Building the Kantorovich potential of four electrons on 8 sites of a triangular lattice

A finite lattice model has four electrons, at most one per site. Along two unit vectors at 60°, the sites are A (4,0), B (1,1), C (2,1), D (3,1), E (0,2), F (1,2), G (2,2), H (3,2):

        A
   B C D
  E F G H

The gate-screened pair energy 200(1/r − 1/√(r² + 9)) is rounded to w = 137, 58, 45, 26, 20, 14 at squared distances r² = 1, 3, 4, 7, 9, 12. The mean occupations are ρ = A 0.3, B 0.35, C 0.4, D 0.75, E 0.75, F 0.25, G 0.55, H 0.65. A plan is a mixture of configurations (lists of occupied sites) with these means, and V is the least mean repulsion of any plan. No quantum state with these occupations has less.

The pair energies are
   B   C   D   E   F   G   H
A 26  58 137  14  26  45  58
B    137  45 137 137  58  26
C        137  58 137 137  58
D             26  58 137 137
E                137  45  20
F                    137  45
G                        137

Given any potential u on the sites, call a configuration's repulsion minus its sum of u its net energy. If c is the lowest of the 70 net energies, averaging gives V ≥ c + Σ u_i ρ_i. Start from the potential of ρ less the one unit of charge nearest the site (its own first), rounded: u = A 119, B 193, C 277, D 276, E 133, F 259, G 287, H 206. The lowest is BDFH, with c = 448 − 193 − 276 − 259 − 206 = −486, so V ≥ −486 + 877.3 = 391.3.

If every lowest configuration has at most k electrons in a set S, but ρ(S) > k, raising u on S by δ gains δ(ρ(S) − k), until a fuller configuration ties. Each step scans many sets for an S with a large gain. It lists the configurations that are lowest, then one that ties with them soonest and its present net energy. A site written twice counts double, and is raised by 2δ.
1. S = DEGH has ρ = 2.7 but gets 2 from BDFH. CDEH has 3 there, at 436 − 277 − 276 − 133 − 206 = −456, so δ = 30. Now u = (119, 193, 277, 306, 163, 259, 317, 236), c = −546, V ≥ 412.3.
2. S = ADG has ρ = 1.6 but gets 1 from BDFH, CDEH. BDEG has 2 there, at 448 − 193 − 306 − 163 − 317 = −531, so δ = 15. Now u = (134, 193, 277, 321, 163, 259, 332, 236), c = −561, V ≥ 421.3.
3. S = A has ρ = 0.3 but gets none from BDEG, BDFH, CDEH. ACEG has 1 there, at 357 − 134 − 277 − 163 − 332 = −549, so δ = 12. Now u = (146, 193, 277, 321, 163, 259, 332, 236), c = −561, V ≥ 424.9.
4. S = ADGH has ρ = 2.25 but gets 2 from ACEG, BDEG, BDFH, CDEH. ADEG has 3 there, at 404 − 146 − 321 − 163 − 332 = −558, so δ = 3. Now u = (149, 193, 277, 324, 163, 259, 335, 239), c = −567, V ≥ 425.65.
5. S = CDFGGH has ρ = 3.15 but gets 3 from ACEG, ADEG, AEGH, BDEG, BDFH, CDEH. CDEG has 4 there, at 540 − 277 − 324 − 163 − 335 = −559, so δ = 8. Now u = (149, 193, 285, 332, 163, 267, 351, 247), c = −591, V ≥ 426.85.

The lowest configurations can now be mixed into ρ, and such a plan attains the bound:
probability | configuration | repulsion | sum of u
0.25 | BDFH | 45 + 137 + 26 + 58 + 137 + 45 = 448 | 1039
0.2 | ADEG | 137 + 14 + 45 + 26 + 137 + 45 = 404 | 995
0.2 | CDEH | 137 + 58 + 58 + 26 + 137 + 20 = 436 | 1027
0.15 | CEGH | 58 + 137 + 58 + 45 + 20 + 137 = 455 | 1046
0.1 | BDEG | 45 + 137 + 58 + 26 + 137 + 45 = 448 | 1039
0.05 | ACEG | 58 + 14 + 45 + 58 + 137 + 45 = 357 | 948
0.05 | AEGH | 14 + 45 + 58 + 45 + 20 + 137 = 319 | 910
Hence V = 0.25·448 + 0.2·404 + 0.2·436 + 0.15·455 + 0.1·448 + 0.05·357 + 0.05·319 = 426.85, which is 128.87 below the mean field, Σ_{i<j} w_ij ρ_i ρ_j = 555.72. Relative to that 128.87, the gap was 28% initially, 11% after step 1, 1.5% after step 3 and 0.93% after step 4.

Other starting points would have given:
trial potential | u, rounded | lowest | V ≥ | gap
zero | 0, 0, 0, 0, 0, 0, 0, 0 | ACEH | 266 | 125%
the Hartree potential Σ_{j≠i} w_ij ρ_j | 215, 282, 359, 310, 167, 361, 348, 254 | ACFH | 304.3 | 95%
the Fermi–Amaldi potential, 3/4 of Σ_{j≠i} w_ij ρ_j | 161, 212, 269, 233, 125, 271, 261, 191 | ABFH | 317.05 | 85%